The form factor and inner probability of a donor with a central-cell attraction, for l = 2

One particle moves in the 3D continuum with H = −½∇² + V, where V = −1/r − exp(−r/5)/(4r). Its lowest state with angular momentum l = 2 is ψ, with energy E₀. Enclose the form factor F = ⟨sin(qr)/(qr)⟩ at q = 1/5 and the inner probability P that r < 14, using trial functions that are r² exp(−κr) times a polynomial of n terms. Bounds are rounded outwards. Widths are taken from the printed bounds; other table entries, intermediate steps and diagnostics use unrounded values.

The bound τ is rounded up, except where it multiplies another number. The table's energies E are rounded up too.

The exponential is at most 1, so V ≥ −5/(4r), and the second l = 2 level is at least that Coulomb problem's, β = −25/512.

Take the radial trial function φ = (1 + r/50)g, with g = r² exp(−2r/5). Averages over the density g²r² are [rᵏ exp(−μr)] = (1024/3515625)(k + 6)!/(4/5 + μ)^(k + 7). Hφ = hg, with h = 7/(50r) − 17/250 − r/625 + (−1/(4r) − 1/200) exp(−r/5). The squared norm is 1 + 7/20 + 7/200 = 277/200, while [(1 + r/50)h] ≈ 7/375 − 163/2500 − 259/10000 − 7/2500 − 0.008738133 − 0.002097152 − 0.0001468006 ≈ −0.0862154 and [h²] ≈ 0.00537376. So E ≈ −0.062249, which before rounding leaves the variance σ² ≈ 4.9836×10⁻⁶. By Temple and Eckart, φ's angle to ψ has tan θ ≤ τ = σ/(β − E) = 0.0022324/0.013421 ≈ 0.16634.

Expanding ⟨ψ|A|φ⟩ about either state shows that their means differ by at most τ(Δ + Δ_ψ), where Δ and Δ_ψ are the standard deviations of A in φ and ψ. For A = sin(r/5)/(r/5), φ has ⟨A⟩ ≈ 0.5240 and ⟨A²⟩ ≈ 0.34392, so Δ = 0.2633. The gap limits ψ's spread: Aψ's excited part has the energy ½⟨A′²⟩, so Δ_ψ² ≤ ⟨A′²⟩/(2(β − E)) ≤ 0.6104², as |A′| ≤ 1/10. So ⟨A⟩ ≤ 0.5240 + 0.1663×(0.2633 + 0.6104) < 0.6694, and likewise ⟨A⟩ ≥ 0.378.

In φ, P = 1 − 6549.2 exp(−56/5) ≈ 0.9104 = sin²(1.267). A projector's angle changes by at most θ ≤ 0.1649, so P lies in [0.795, 0.981].

Each row takes the round κ with the least τ, in a range set by a numerical estimate of ⟨r⟩, with round coefficients up to n = 2 and Ritz vectors beyond, all evaluated in exact rationals. The times leave out the search:
n | κ | ms | E | σ | τ | F in φ | in ψ | P in φ | in ψ
1 | 3/8 | 0.3 | −0.0622536 | 0.00263 | 0.196 | 0.5086 | [0.336, 0.681] | 0.8984 | [0.755, 0.983]
2 | 2/5 | 0.9 | −0.0622494 | 0.00223 | 0.167 | 0.5240 | [0.378, 0.670] | 0.9104 | [0.795, 0.981]
3 | 2/5 | 2 | −0.0622904 | 0.000381 | 0.0284 | 0.5117 | [0.486, 0.537] | 0.8954 | [0.877, 0.913]
4 | 2/5 | 3 | −0.0622906 | 0.000210 | 0.0156 | 0.5117 | [0.498, 0.526] | 0.8957 | [0.886, 0.906]
6 | 2/5 | 6 | −0.0622907 | 2.66×10⁻⁵ | 0.00198 | 0.5118 | [0.5100, 0.5136] | 0.8959 | [0.8946, 0.8971]
8 | 2/5 | 10 | −0.0622907 | 3.99×10⁻⁶ | 0.000297 | 0.51176 | [0.51150, 0.51203] | 0.89584 | [0.89566, 0.89603]
12 | 1/2 | 18 | −0.0622907 | 2.18×10⁻⁸ | 1.62×10⁻⁶ | 0.5117647 | [0.5117632, 0.5117662] | 0.8958422 | [0.8958411, 0.8958432]

The last intervals are 0.00059% and 0.00023% of their middles wide. Finite differences (uncertified) give F = 0.5118 and P = 0.8958, and the rest of the spectrum from −0.0336, so β keeps 47% of the gap. The worked φ's true tan θ is 0.031, against 0.17. For F, the true Δ_ψ is 0.273, against the last row's bound of 0.610.